Conditions for an energy difference from 2-RDM bounds: 6 electrons in 5 orbitals of fulminic acid with its N–C–H angle at 135°

Fulminic acid (CHNO, SMILES C#[N+][O-]), with its N–C–H angle set to 135°. It lies in the xy plane. Bond lengths in Å: C–N 1.15; N–O 1.18. We keep 6 electrons in 5 delocalized RHF/6-31G orbitals, named by their main parts, and freeze the other 16. Filled in the mean field: 1 = πz(C–N) + pz(O), 2 = π(C–N), 3 = πz(C–N) − pz(O). Empty: 4 = πz*(C–N), 5 = π*(C–N–O).

H = Σ h_pq E_pq + ½ Σ (pq|rs)(E_pq E_rs − δ_qr E_ps), where E_pq = a_p†a_q + b_p†b_q, and a and b annihilate up and down electrons. Our bounds are for this finite model, defined by these rounded integrals, with h_pq = h_qp, (pq|rs) = (qp|rs) = (rs|pq) and all others zero. All energies are in millihartree.
h11 = −2827, h22 = −2650, h33 = −2373, h44 = −2235, h55 = −2356, h13 = −86, h14 = 239, h25 = 262, h34 = 132
(11|11) = 523, (11|22) = 419, (11|33) = 456, (11|44) = 463, (11|55) = 464, (22|22) = 524, (22|33) = 366, (22|44) = 473, (22|55) = 507, (33|33) = 473, (33|44) = 416, (33|55) = 412, (44|44) = 522, (44|55) = 484, (55|55) = 540
(12|12) = 14, (13|13) = 146, (14|14) = 101, (15|15) = 13, (23|23) = 10, (24|24) = 17, (25|25) = 147, (34|34) = 120, (35|35) = 11, (45|45) = 21
(11|13) = −18, (11|14) = −76, (11|25) = −95, (11|34) = −87, (22|13) = 91, (22|14) = −53, (22|25) = −17, (22|34) = 30, (33|13) = −69, (33|14) = 14, (33|25) = −30, (33|34) = −60, (44|13) = 74, (44|14) = −49, (44|25) = −21, (44|34) = 20, (55|13) = 42, (55|14) = −58, (55|25) = −52, (55|34) = −17
(12|15) = −7, (12|23) = 10, (12|24) = −2, (12|45) = 14, (13|14) = −48, (13|25) = 19, (13|34) = 88, (14|25) = 80, (14|34) = 42, (15|23) = −1, (15|24) = 11, (15|35) = 4, (15|45) = −4, (23|24) = 5, (23|35) = 3, (23|45) = 12, (24|35) = 11, (24|45) = 2, (25|34) = 87

Let Δ be the energy of the lowest doublet with 5 electrons less that of the lowest singlet with 6, which is an ionization energy within these orbitals. The difference of two lower bounds only estimates Δ. A rigorous window takes each lower bound against the other state's upper bound, so its width is the sum of the two gaps. Which conditions narrow it? The variational 2-RDM (two-electron reduced density matrix) lower bound, or bootstrap, is a semidefinite program. Its unknowns are the one- and two-body moments (expectation values), and it minimizes ⟨H⟩ under conditions that the true state meets. The moments that it finds, the minimizer, need not be those of any state. They can be taken real, and averaged over spin rotations and the changes of orbitals' signs that leave H unchanged. For an open shell, averaging over rotations makes the program smaller but the bound weaker. We start with the sum rules ⟨N⟩ = 6, ⟨E_pq N⟩ = 6⟨E_pq⟩ and ⟨S²⟩ = 0 for the singlet, or ⟨N⟩ = 5, ⟨E_pq N⟩ = 5⟨E_pq⟩ and ⟨S²⟩ = ¾ for the doublet, and with ⟨O†O⟩ ≥ 0 for every O that removes two electrons (the P condition), adds two (Q) or moves one (G). At each step we try further conditions, going on to larger ones, up to a limit, if none gains much. We shortlist them by their results, and from that list keep for both states the cheapest that narrows the window at least nine tenths as much as the best. Where a cost differs between the states we give the larger.

For orbital 1, say, α1 = a1†a1, β1 = b1†b1, α1′ = 1 − α1, n1 = E11, m1 = 2 − n1, S1 is its spin, and z1, s1 and d1 project on zero, single and double occupation. Numbers are computed in floating point unless they are called proved. Proved bounds are rounded outwards. Unproved energies and gains can be off by 1 in their last digit, as we round them so that they add up. Working uses the printed numbers, an expectation value given without working uses the unrounded moments, and a 0 may be a small number rounded.

The upper bounds come from trial states. Their main configurations are given as the number of electrons in each orbital, with their weights rounded down.
With 6 electrons, the lowest singlet eigenvector is at −9631.602, with 22200 94.0%, 22020 1.4%, 20202 1.3%, 21111 1.2%, 11211 0.76%, 02220 0.39%.
With 5 electrons, the lowest doublet eigenvector is at −9225.252, with 22100 91.7%, 12110 1.7%, 20102 1.6%, 11111 1.0%, 12200 0.97%, 21011 0.86%.
They put Δ at 406.350.

Step 1. P, Q and G leave gaps of 3.712 and 13.898. So the difference of the two lower bounds has an error of −10.186, and the window on Δ has width 17.610.

We look at the singlet. We show a few of the moments, rounded, in units of 10⁻⁴. We mostly pick ones that differ a lot from the trial state's, or that a test below depends on.
moment | meaning | trial state | minimizer
z2 | π(C–N) empty | 156 | 181
m2m3 | holes in π(C–N) times holes in orbital 3 | 174 | 343
m3n5 | holes in orbital 3 times electrons in π*(C–N–O) | 184 | 365
n4n5 | electrons in πz*(C–N) times electrons in π*(C–N–O) | 268 | 470
S2·S4 | spin correlation of π(C–N) and πz*(C–N) | 45 | 72
E52² | a pair from π(C–N) to π*(C–N–O) | −2389 | −2594
E52E43 | electrons from π(C–N) to π*(C–N–O) and from orbital 3 to πz*(C–N) | −2155 | −2307
Against the trial state, the minimizer changes the terms of H that move no electrons by +6.48. Among the others, it saves most on moving a pair from π(C–N) to π*(C–N–O) (−3.02), then two electrons from π(C–N) and orbital 3 to πz*(C–N) and π*(C–N–O) (−2.57), then a pair from orbital 3 to πz*(C–N) (−2.49).
With K = n4 + n5 electrons excited, ⟨K(K − 1)⟩/⟨K⟩ would be 1 for double excitations alone. It is 1.09 in the trial state and 1.37 in the minimizer, whose excitations come in larger bunches.

To find the numbered tests, we scan thousands of simple inequalities at the minimizer, and pick a few that it breaks, favouring short ones with a large estimated gain.

(1) W = 3 S2·S5 − 5 S2·S4 vanishes unless π(C–N) has an unpaired electron. If only orbital 5 has one too, W ≥ −9/4, and if only 4 has, W ≥ −5/4. If both have, W is −½ in the quartet and −3 or 4 in the doublets. So W ≥ −3 s2.
⟨3 s2 + 3 S2·S5 − 5 S2·S4⟩ = 3(218) + 3(−141) − 5(72) = −129, which is impossible. The trial state gives 5.4.

We look at the doublet. The unit is now 10⁻³.
moment | meaning | trial state | minimizer
z1 | orbital 1 empty | 9 | 27
m1n4 | holes in orbital 1 times electrons in πz*(C–N) | 63 | 106
S3·S4 | spin correlation of orbital 3 and πz*(C–N) | −10 | −16
S3·S5 | spin correlation of orbital 3 and π*(C–N–O) | −2 | 13
E42E53 | electrons from π(C–N) to πz*(C–N) and from orbital 3 to π*(C–N–O) | 37 | −13
Against the trial state, the minimizer changes the terms of H that move no electrons by +13.21. Among the others, it saves most on moving two electrons from π(C–N) and orbital 3 to πz*(C–N) and π*(C–N–O) (−5.87), then an electron from orbital 1 to πz*(C–N) (−5.35), then a pair from orbital 1 to πz*(C–N) (−5.14).

(2) X = α3 + α4 − α1′ takes integer values, so X(X − 1) ≥ 0.
⟨½X(X − 1)⟩ = ⟨α1′ − α1′α3 − α1′α4 + α3α4⟩ = 33 − 20 − 28 + 8 = −7, which is impossible. The trial state gives 0.7.

(3) The spin of orbital 3 can couple to π*(C–N–O) only while that holds one electron, and S3·S5 is −¾ in a singlet and ¼ in a triplet. So S3·S5 ≤ ¼ s5.
⟨¼ s5 − S3·S5⟩ = ¼(28) − 13 = −6, which is impossible. The trial state gives 7.6.

Erdahl's T1 condition is ⟨O†O + OO†⟩ ≥ 0 for any sum O of products of three annihilators. The three-body terms cancel. T2 is like T1, but for products of a creator followed by two annihilators. Braces limit O to some orbitals. Three sets in braces give the orbitals for each of O's three factors. Doublet or quartet limits O to that spin. We can ask that a few orbitals have a positive reduced density matrix, with only the electron numbers and spins that the other orbitals can complete. Its higher moments are new unknowns, shared with any other condition on those orbitals.
A condition's cost is its number of Lagrange multipliers: one for an equation or inequality, and r(r + 1)/2 for each spin block with r rows, which makes 1000 for P, Q and G. Its gain is the rise in the bound when we add it and solve again.
To search for good orbitals for a type of condition, we estimate the gains of many choices for one state, solve with up to three of the most promising, and list the best for that state. Other candidates may just take the orbitals of a numbered test. In all we solve with 12 conditions, and list 9.
condition | cost | singlet's gain | doublet's gain | error | width
(1) alone | 1 | 0.055 | 0.000 | −10.241 | 17.555
(2) alone | 1 | 0.000 | 1.860 | −8.326 | 15.750
density matrix of {3,5} | 15 | 0.000 | 0.230 | −9.956 | 17.380
(3) for every choice of orbitals | 20 | 0.048 | 0.470 | −9.764 | 17.092
doublet T1 on {2}{1,3}{4,5} | 36 | 0.060 | 2.344 | −7.902 | 15.206
quartet T2 on {1,3,4} | 45 | 0.024 | 3.215 | −6.995 | 14.371
quartet T1 | 55 | 0.000 | 3.132 | −7.054 | 14.478
density matrix of {1,3,4} | 103 | 0.240 | 4.694 | −5.732 | 12.676
T1 on {2,3}{4,5}{1,2,3} | 157 | 0.711 | 3.746 | −7.151 | 13.153
We keep the density matrix of {1,3,4}, and the gaps become 3.472 and 9.204.

Step 2. The doublet has the larger gap. The unit is now 10⁻⁴.
moment | meaning | trial state | minimizer
d5 | π*(C–N–O) doubly occupied | 182 | 271
m2n5 | holes in π(C–N) times electrons in π*(C–N–O) | 965 | 1310
S3·S5 | spin correlation of orbital 3 and π*(C–N–O) | −15 | 77
S4·S5 | spin correlation of πz*(C–N) and π*(C–N–O) | −52 | −149
E42E53 | electrons from π(C–N) to πz*(C–N) and from orbital 3 to π*(C–N–O) | 372 | −117

The negative eigenvalues of the whole T1 matrix, over spin orbitals, add up to −1773 in those units, with most weight on products of the orbitals 135 (14%), 234 (10%), 235 (9%) and 245 (9%). Those of T2 add up to −7498, led by 5†25 (5%), 2†25 (4%), 4†25 (4%) and 4†35 (4%).

(4) The spin of π*(C–N–O) can't pair fully with π(C–N) and πz*(C–N) at once. They have spin j ≤ 1, and its product with a spin ½ is at least −(j + 1)/2. So S5·(S2 + S4) ≥ −s5.
⟨s5 + S2·S5 + S4·S5⟩ = 234 + (−164) + (−149) = −79, which is impossible. The trial state gives 29.5. Mixing in 79/108.5 ≈ 73% of the trial state would repair it, so alone it can close at most that much of the gap.

(5) This tests the amplitude for moving a pair from πz*(C–N) to π*(C–N–O) with the T2 operators u = a4†a2a5, v = b4†a2b5 and w = b5†a2b4, writing (u,v) for ⟨u†v + vu†⟩.
(u,u) = ⟨α2α4′α5 + α2′α4α5′⟩ = ⟨α5 + α2′α4 − α2′α5 − α4α5⟩ = 387 + 106 − 382 − 89 = 22
(v,v) = ⟨α2β4′β5 + α2′β4β5′⟩ = ⟨β5 + α2′β4 − α2′β5 − β4β5⟩ = 387 + 173 − 273 − 89 = 198
(w,w) = ⟨α2β4β5′ + α2′β4′β5⟩ = ⟨β4 − α2′β4 + α2′β5 − β4β5⟩ = 321 − 173 + 273 − 89 = 332
(u,v) = ⟨a4†b5†b4a5⟩ = 99
(u,w) = ⟨a5†b5†b4a4⟩ = 70
(v,w) = 0
For O = 7u − 3v − w, (O,O) = 49(22) + 9(198) + 332 − 42(99) − 14(70) + 6(0) = −1946, which is impossible. The trial state gives 658. So alone it can close at most 1946/2604 ≈ 75% of the gap.

We solve with 15 conditions, and list 8.
condition | cost | singlet's gain | doublet's gain | error | width
(4) alone | 1 | 0.000 | 0.287 | −5.445 | 12.389
(5) alone | 1 | 0.060 | 0.551 | −5.241 | 12.065
doublet T1 on {5}{1,3}{1,3,4} | 36 | 0.000 | 1.282 | −4.450 | 11.394
quartet T2 on {2,4,5} | 45 | 0.166 | 0.712 | −5.186 | 11.798
density matrix of {2,4,5} | 103 | 0.737 | 1.538 | −4.931 | 10.401
quartet T2 on {3,4}†{4,5}{1,2,3,5} | 105 | 0.826 | 0.100 | −6.458 | 11.750
quartet T2 on {1,2,3,4,5}†{2,5}{4,5} | 120 | 0.889 | 1.181 | −5.440 | 10.606
T1 on {2,5}{3,4}{1,3,4} | 157 | 0.841 | 3.660 | −2.913 | 8.175
We keep T1 on {2,5}{3,4}{1,3,4}, and the gaps become 2.631 and 5.544.

Step 3. The doublet has the larger gap.
moment | meaning | trial state | minimizer
m2n5 | holes in π(C–N) times electrons in π*(C–N–O) | 965 | 1200
n4n5 | electrons in πz*(C–N) times electrons in π*(C–N–O) | 245 | 353
S3·S5 | spin correlation of orbital 3 and π*(C–N–O) | −15 | 26
S4·S5 | spin correlation of πz*(C–N) and π*(C–N–O) | −52 | −99
E52² | a pair from π(C–N) to π*(C–N–O) | −2607 | −2888

(6) This tests the amplitude for moving a pair from πz*(C–N) to π*(C–N–O) with the T2 operators u = b4†a2a5 and v = b5†a2a4.
(u,u) = ⟨α2β4′α5 + α2′β4α5′⟩ = ⟨α5 + α2′β4 − α2′α5 − β4α5⟩ = 370 + 110 − 362 − 121 = −3, which is already impossible
(v,v) = ⟨α2α4β5′ + α2′α4′β5⟩ = ⟨α4 − α2′α4 + α2′β5 − α4β5⟩ = 302 − 69 + 238 − 121 = 350
(u,v) = ⟨−a5†b5†b4a4⟩ = −63
For O = 6u + v, (O,O) = 36(−3) + 350 + 12(−63) = −514, which is impossible. The trial state gives 189.

T2′ extends T2 by letting each of its two squares add its own single annihilators, on any of the same orbitals, to O.
We solve with 28 conditions, and list 11. From a long list like this one we also drop some at random, but never the best of all for that state.
condition | cost | singlet's gain | doublet's gain | error | width
quartet T1 on {2,3,4,5} | 10 | 0.000 | 0.042 | −2.871 | 8.133
quartet T2 on {2,4,5} | 45 | 0.110 | 0.228 | −2.795 | 7.837
(6) for every choice of orbitals | 60 | 0.024 | 0.170 | −2.767 | 7.981
quartet T2 on {1,2,3,4}†{2,5}{4,5} | 78 | 0.214 | 0.327 | −2.800 | 7.634
T2′ on {1,2} | 81 | 0.000 | 0.000 | −2.913 | 8.175
T1 on {2,3,4,5} | 220 | 0.201 | 0.758 | −2.356 | 7.216
quartet T2 on {1,2,3,4}†{1,4,5}{2,4,5} | 300 | 0.510 | 0.378 | −3.045 | 7.287
T1 on {2,4}{1,2,5}{1,2,3,5} | 396 | 0.360 | 1.293 | −1.980 | 6.522
T2′ on {2,4,5} | 606 | 0.226 | 0.532 | −2.607 | 7.417
all of T1 | 875 | 0.725 | 2.103 | −1.535 | 5.347
T2′ on {1,3,4,5}†{2,5}{2,4,5} | 981 | 0.395 | 1.049 | −2.259 | 6.731
We keep all of T1, and the gaps become 1.906 and 3.441.

In one more step we find no promising test that differs much from the earlier ones. We solve with 11 conditions, but the one that we would keep narrows the window by only 4%. We stop without it.

For comparison, P, Q and G would leave 1.952 and 3.546 with all of T1 at a cost of 875, or 0.407 and 0.927 with all of T2′ at a cost of 10455.

For the member of the multiplet with Sz = S, which S₊ annihilates, instead of the average over rotations, P, Q and G alone would cost 2795 and leave an energy gap of 3.865 for the doublet.

For the conditions that we kept, the Lagrange multipliers write H as a constant plus terms with nonnegative expectation values (a sum-of-squares certificate, too long to print). Rounding them and the trial states, checking in exact arithmetic and rounding the result outwards proves −9633.509 ≤ E(singlet) ≤ −9631.602 and −9228.694 ≤ E(doublet) ≤ −9225.252.
So 402.908 ≤ Δ ≤ 408.257.